Bazley's bounds for two particles on a 4-sphere, with softened dipolar repulsion

Two spin-½ fermions on the surface of a 4-sphere in ℝ⁵ have H = −½(∇₁² + ∇₂²) + V, with V = 20/(1 + r³) along the chord r, for unit radius. E is the lowest level of symmetry ³P°, whose states are functions of r times z₁ − z₂.

Bounds are rounded outwards (lower ones down, upper ones up). Gaps come from the printed numbers.

Write the state as f(r) times the free state with orbital momenta 0 and 1. On f, H = 2 + K + V, and means ⟨…⟩ have the weight r⁵(4 − r²) on [0, 2]. Here Krᵏ = ¼k(k + 8) rᵏ − k(k + 4) rᵏ⁻², so Kr² = −12 + 5r² and Kr⁴ = −32r² + 12r⁴. ⟨Krᵏ⟩ = 0 and ⟨r⟩ = 32/21 give ⟨r²⟩ = 12/5, ⟨r³⟩ = 128/33, ⟨r⁴⟩ = 32/5, ⟨r⁵⟩ = 1536/143, ⟨r⁶⟩ = 128/7, ⟨r⁷⟩ = 2048/65, ⟨r⁸⟩ = 384/7, ⟨r⁹⟩ = 8192/85 and ⟨r¹¹⟩ = 98304/323.

K has eigenfunctions f₀ = 1, f₁ = 1 − (5/12)r² and f₂ = 1 − r² + (7/32)r⁴, at 0, 5 and 12, and ⟨f₁²⟩ = ⟨1 − (5/6)r² + (25/144)r⁴⟩ = 1 − 2 + 10/9 = 1/9 and ⟨f₂²⟩ = ⟨1 − 2r² + (23/16)r⁴ − (7/16)r⁶ + (49/1024)r⁸⟩ = 1 − 24/5 + 46/5 − 8 + 21/8 = 1/40. If P projects on the first n, Schwarz's inequality gives Bazley's V ≥ P(PV⁻¹P)⁻¹P. K plus this smaller operator is an n × n matrix with all other levels untouched, so its levels are lower bounds. V⁻¹ = (1 + r³)/20 needs
⟨f₀|1 + r³|f₀⟩ = ⟨1 + r³⟩ = 1 + 128/33 = 161/33
⟨f₀|1 + r³|f₁⟩ = ⟨1 − (5/12)r² + r³ − (5/12)r⁵⟩ = 1 − 1 + 128/33 − 640/143 = −256/429
⟨f₁|1 + r³|f₁⟩ = ⟨1 − (5/6)r² + r³ + (25/144)r⁴ − (5/6)r⁵ + (25/144)r⁷⟩ = 655/1287
⟨f₀|1 + r³|f₂⟩ = ⟨1 − r² + r³ + (7/32)r⁴ − r⁵ + (7/32)r⁷⟩ = 64/2145
⟨f₁|1 + r³|f₂⟩ = ⟨1 − (17/12)r² + r³ + (61/96)r⁴ − (17/12)r⁵ − (35/384)r⁶ + (61/96)r⁷ − (35/384)r⁹⟩ = −3712/36465
⟨f₂|1 + r³|f₂⟩ = ⟨1 − 2r² + r³ + (23/16)r⁴ − 2r⁵ − (7/16)r⁶ + (23/16)r⁷ + (49/1024)r⁸ − (7/16)r⁹ + (49/1024)r¹¹⟩ = 622663/5542680.
Normalized, V⁻¹ ≈ [[0.2439, −0.08951, 0.009435], [−0.08951, 0.2290, −0.09657], [0.009435, −0.09657, 0.2247]], which is inverted before rounding.
n = 1 gives the level 20/(161/33) ≈ 4.099 < 5, so E − 2 ≥ 4.099.
For n = 2, inverting and adding K gives [[4.7857, 1.8704], [1.8704, 10.0975]], with lowest eigenvalue 7.4416 − √(2.6559² + 1.8704²) ≈ 4.193 < 12, so E − 2 ≥ 4.193.
For n = 3, inverting and adding K gives [[4.8876, 2.2274, 0.7522], [2.2274, 11.3481, 2.6350], [0.7522, 2.6350, 17.5518]], with lowest eigenvalue 4.194 < 21, so E − 2 ≥ 4.193.

Rayleigh–Ritz in the same functions gives upper bounds. Here are the bounds on E − 2, with gaps relative to V's shift of this level, about 4.19.
n | lower | upper | gap
1 | 4.099 | 4.900 | 19%
2 | 4.1931 | 4.1953 | 0.053%
4 | 4.19414 | 4.19427 | 0.0031%
8 | 4.1942350851 | 4.1942350863 | 2.9×10⁻⁸%
Altogether 6.1942350851 ≤ E ≤ 6.1942350863.